An infinite flat honeycomb sheet of SnS, with a cell of 7.6 bohr and model ions

The sheet has two axes of 7.6 bohr at 120°, and each cell holds Sn at (1/3, 2/3, 0) and S at (2/3, 1/3, 0), given as two fractions of those axes and a height z in bohr. The atoms are clamped model ions, with Z = 4, r_c = 1.1 for Sn, and Z = 6, r_c = 0.8 for S. They repel as point charges, and attract an electron by −Z[erf(2r/r_c + 2) + erf(2r/r_c − 2)]/2r. Electrons, N = 10 per cell, move in all of three-dimensional space with kinetic energy p²/2 and repulsion 1/r (atomic units). Bound the ground-state energy per cell, e, in the limit of large periodic supercells.

Bounds are rounded outwards (lower ones down, upper ones up). Gaps and percentages come from the printed numbers.

From below. Replace the repulsion by erf(r/s)/r with s = 1.5, which is smaller and has a positive Fourier transform. Its energy then lies above its tangent at any reference charge (Onsager). Neutralize each ion by Gaussian clouds ∝ exp(−r²/w²), with the charges Sn 4 (w = 2.4); S 6 (w = 1.6). The electrons become independent, and a cloud of charge q adds q erf(r/√(w² + s²))/r to its ion's potential, which makes it short-ranged:

r | 0.4 | 0.9 | 2 | 3 | 4
Sn | 1.2 | 0.19 | −0.61 | −0.18 | −0.046
S | 1.9 | −1.3 | −0.59 | −0.11 | −0.015

The constants per cell are −N/(s√π) = −3.761 for the electrons' self-energy, −9.914 for the clouds', and 0.950 from the leftover repulsions Σqq′ erfc(d/√(w² + w′² + s²))/d between sites at distance d. They come from these pairs, at unrounded d:

pair | d | number per cell | energy
Sn–S | 4.388 | 3 | 0.924
Sn–Sn | 7.600 | 3 | 0.024
S–S | 7.600 | 3 | 0.001
Sn–S | 8.776 | 3 | 0.001
others | – | – | 7×10⁻⁶

Neumann walls can only lower the levels, so cut space at a centred slab of thickness 12. Outside it the potential exceeds −0.0020, so nothing there lies below the Fermi level, −0.00436. Each screened ion's potential is negative from the walls on, so adding its mirror images lowers the potential inside and makes it periodic. Those bands are certified with 2261 cosine and plane waves, where a Schur complement for the others costs 0.0030, and on 81 k-points, where concavity in k costs 0.019. With both allowances they sum to at least −3.111, and the occupied ones, with all but the farthest waves' part of that complement, are:

band | parity | near k = 0 | sampled range | electrons | energy
1 | even in z | −0.701 | −0.701 to −0.683 | 2 | −1.378
2 | even in z | −0.241 | −0.371 to −0.241 | 2 | −0.687
3 | even in z | −0.241 | −0.302 to −0.241 | 2 | −0.541
4 | odd in z | −0.208 | −0.208 to −0.164 | 2 | −0.362
5 | even in z | −0.168 | −0.168 to 0.024 | 1.95 | −0.124
6 | odd in z | 0.050 | −0.004 to 0.050 | 0.05 | −0.0002
The energies total −3.092. Concavity, the farthest waves and rounding take off another 0.019.

From above. Take Bloch orbitals that vanish on the walls (2110 waves, periodic parts frozen around each of 25 k-points). Confining the electric field to the slab can only raise its energy (Thomson), which bounds the electrostatics by an Ewald sum over mirror images, whose cores only repel. The freezing damps exchange at separation r by no more than a factor 1 − (r/18)², and what lies beyond is negative and dropped.

trial state | kinetic | ions and Hartree ≤ | exchange ≤ | e ≤ | time
unpolarized | 4.695 | −14.759 | −2.796 | −12.86 | 10 s

The lower bound depends on the clouds as follows, each with its own s. The sums list the three constants in the order above, and gaps are relative to the trial state's exchange energy.

clouds | s | constants + bands | e ≥ | gap to −12.86, over 2.796 | time
points (w = 0) | 2.4 | −2.351 − 12.224 + 0.160 − 3.394 | −17.81 | 177% | 5 s
Sn 4 (w = 2.4); S 6 (w = 1.6) | 1.5 | −3.761 − 9.914 + 0.950 − 3.111 | −15.84 | 107% | 5 s
Sn 2.2 (w = 2.3) + 1.8 (w = 2.6); S 6 (w = 1.6) | 1.5 | −3.761 − 9.886 + 0.992 − 3.183 | −15.84 | 107% | 5 s

At fixed clouds, s trades two losses, measured here in the best trial state: the dropped repulsion erfc(r/s)/r, mirror images included, and the energy of the density's fluctuations about its mean.

s | dropped repulsion | fluctuations | constants + bands | e ≥
0.68 | 0.238 | 5.71 | −8.297 − 11.204 + 0.607 − 0.772 | −19.67
1 | 0.523 | 3.24 | −5.642 − 10.761 + 0.706 − 1.318 | −17.02
1.5 | 1.19 | 1.66 | −3.761 − 9.914 + 0.950 − 3.111 | −15.84
1.9 | 1.89 | 1.09 | −2.969 − 9.195 + 1.231 − 5.216 | −16.15
2.2 | 2.48 | 0.835 | −2.564 − 8.668 + 1.495 − 6.946 | −16.69

The walls can also be moved in. The spreads are the electrons' uncertified rms z.

slab | potential outside ≥ | e ≥ (Neumann) | spread | e ≤ (Dirichlet) | spread
7 | −0.14 | −16.10 | some at the floor | −12.65 | 1.19
10 | −0.012 | −15.85 | some at the floor | −12.84 | 1.36
12 | −0.0020 | −15.84 | 1.34 | −12.86 | 1.40

So −15.84 ≤ e ≤ −12.86, a gap of 0.298 per electron. Per cell it is 107% of the trial exchange energy and 23% of the upper bound's size. Narrowing the slab to 7 costs 0.26 below and 0.21 above, and there the proved floor outside, which is not sharp, limits the Fermi level. At s = 1.5 the two losses make up 39.9% and 55.7% of the gap, and the band sum's allowances 0.7%, which leaves 3.7% for the rest.